Slowest relaxation of a stirred mixture of 3 species

N particles react by
2A ⇌ A + B, k = 4 forward, 2 back
A + B ⇌ 2B, k = 2 forward, 1 back
A + B ⇌ 2C, k = 9 forward, 2 back
A + C ⇌ B + C, k = 2 forward, 1 back
at rates k·nn′/N, or k·n(n − 1)/N for like reactants. Bound the master equation's least nonzero decay rate Δ, over all compositions, as N → ∞.

All bounds are rounded outwards (lower ones down, upper ones up). The percentage width comes from the printed bounds.

Write dp/dt = −Hp/N. Detailed balance holds at A:B:C = 1:2:3, so H is similar to a sum of positive terms hᵢⱼ, one for each pair of particles. Two particles: H = [[8,−2,0,0], [−8,13,−2,−4], [0,−2,2,0], [0,−9,0,4]] on AA,AB,BB,CC; H = [[2,−1], [−2,1]] on AC,BC. So a pair term has norm at most 17.579.

Upper bounds. The fractions obey a′ = −4a² − 9ab − 2ac + b² + bc + 2c², b′ = 4a² − 9ab + 2ac − b² − bc + 2c², c′ = 18ab − 4c². Near an equilibrium, linear observables are eigenfunctions up to an error of order 1/√N, so each nonzero eigenvalue x of the linearized dynamics is at least Δ. Its matrix is minus the Jacobian. For example, by composition A:B:C,
1:2:3 has [[16,1,−6], [2,8,−6], [−18,−9,12]]/3, x(x² − 12x + 28) = 0, so Δ ≤ 6 − 2√2 ≤ 3.1716.

Lower bounds. H² sums products of pair terms that coincide (≥ 0), share one particle (T) or are disjoint (R ≥ 0). If T + tR ≥ κH for n particles and some fixed t, averaging over the n-subsets of N particles gives T + tR(n − 3)/(N − 3) ≥ κH(N − 2)/(n − 2). For large N the left side is at most H², so Δ ≥ κ/(n − 2). For n = 3, κ is the least generalized eigenvalue away from the zero mode. On the classes of connected states on which H acts:
AAA,AAB,ABB,ACC,BBB,BCC: H = [[24,−4,0,0,0,0], [−24,34,−6,−4,0,0], [0,−12,28,0,−6,−4], [0,−18,0,8,0,−2], [0,0,−4,0,6,0], [0,0,−18,−4,0,6]], T = [[432,−148,20,8,0,0], [−888,866,−258,−100,24,24], [240,−516,494,56,−114,−68], [216,−450,126,80,0,−22], [0,32,−76,0,36,8], [0,216,−306,−44,54,58]], 8κ⁵ − 485κ⁴ + 9968κ³ − 85559κ² + 298020κ − 337920 = 0, κ = 2.226
AAC,ABC,BBC,CCC: H = [[12,−3,0,0], [−12,16,−4,−12], [0,−4,4,0], [0,−9,0,12]], T = [[88,−39,8,12], [−156,182,−44,−132], [32,−44,18,24], [36,−99,18,96]], 6κ³ − 119κ² + 662κ − 995 = 0, κ = 2.446
So Δ ≥ 2.22.
For n = 4, t = 1, κ is the least generalized eigenvalue away from the zero mode. On the classes of connected states on which H acts:
the 9 states connected to AAAA: κ = 5.055
AAAC,AABC,ABBC,ACCC,BBBC,BCCC: H = [[30,−5,0,0,0,0], [−30,39,−8,−12,0,0], [0,−16,32,0,−9,−12], [0,−18,0,18,0,−3], [0,0,−6,0,9,0], [0,0,−18,−6,0,15]], T + R = [[792,−258,36,36,0,0], [−1548,1470,−448,−480,60,108], [432,−896,952,240,−270,−360], [324,−720,180,384,0,−90], [0,80,−180,0,102,48], [0,324,−540,−180,108,294]], κ = 5.073
So Δ ≥ 2.52.

Lower bounds on Δ as n grows. Knabe's version uses only the n-particle gap ε and the pair term's norm, and the other columns are κ/(n − 2):
n | largest matrix | gap ε of H ≥ | Knabe (ε − 17.579)/(n − 2) | t = 0 | t = 1 | t = 100 | seconds
3 | 6 | 5.313 | none | 2.22 | 2.22 | 2.22 | 0.01
4 | 9 | 8.463 | none | 2.37 | 2.52 | 3.138 | 0.02
5 | 12 | 11.61 | none | 2.42 | 2.65 | 3.155 | 0.03
7 | 20 | 17.92 | 0.0682 | 2.47 | 2.79 | 3.1634 | 0.04
10 | 36 | 27.42 | 1.23 | 2.51 | 2.90 | 3.1669 | 0.03
15 | 72 | 43.26 | 1.97 | 2.54 | 2.99 | 3.1688 | 0.05
25 | 182 | 74.97 | 2.49 | 2.56 | 3.06 | 3.1701 | 0.3

So 3.1701 ≤ Δ ≤ 3.1716, a width of 0.047% of the upper bound. A worst state (uncertified) at n = 25, t = 100 has mean composition 18:34:48%, against 17:33:50% for the best equilibrium above.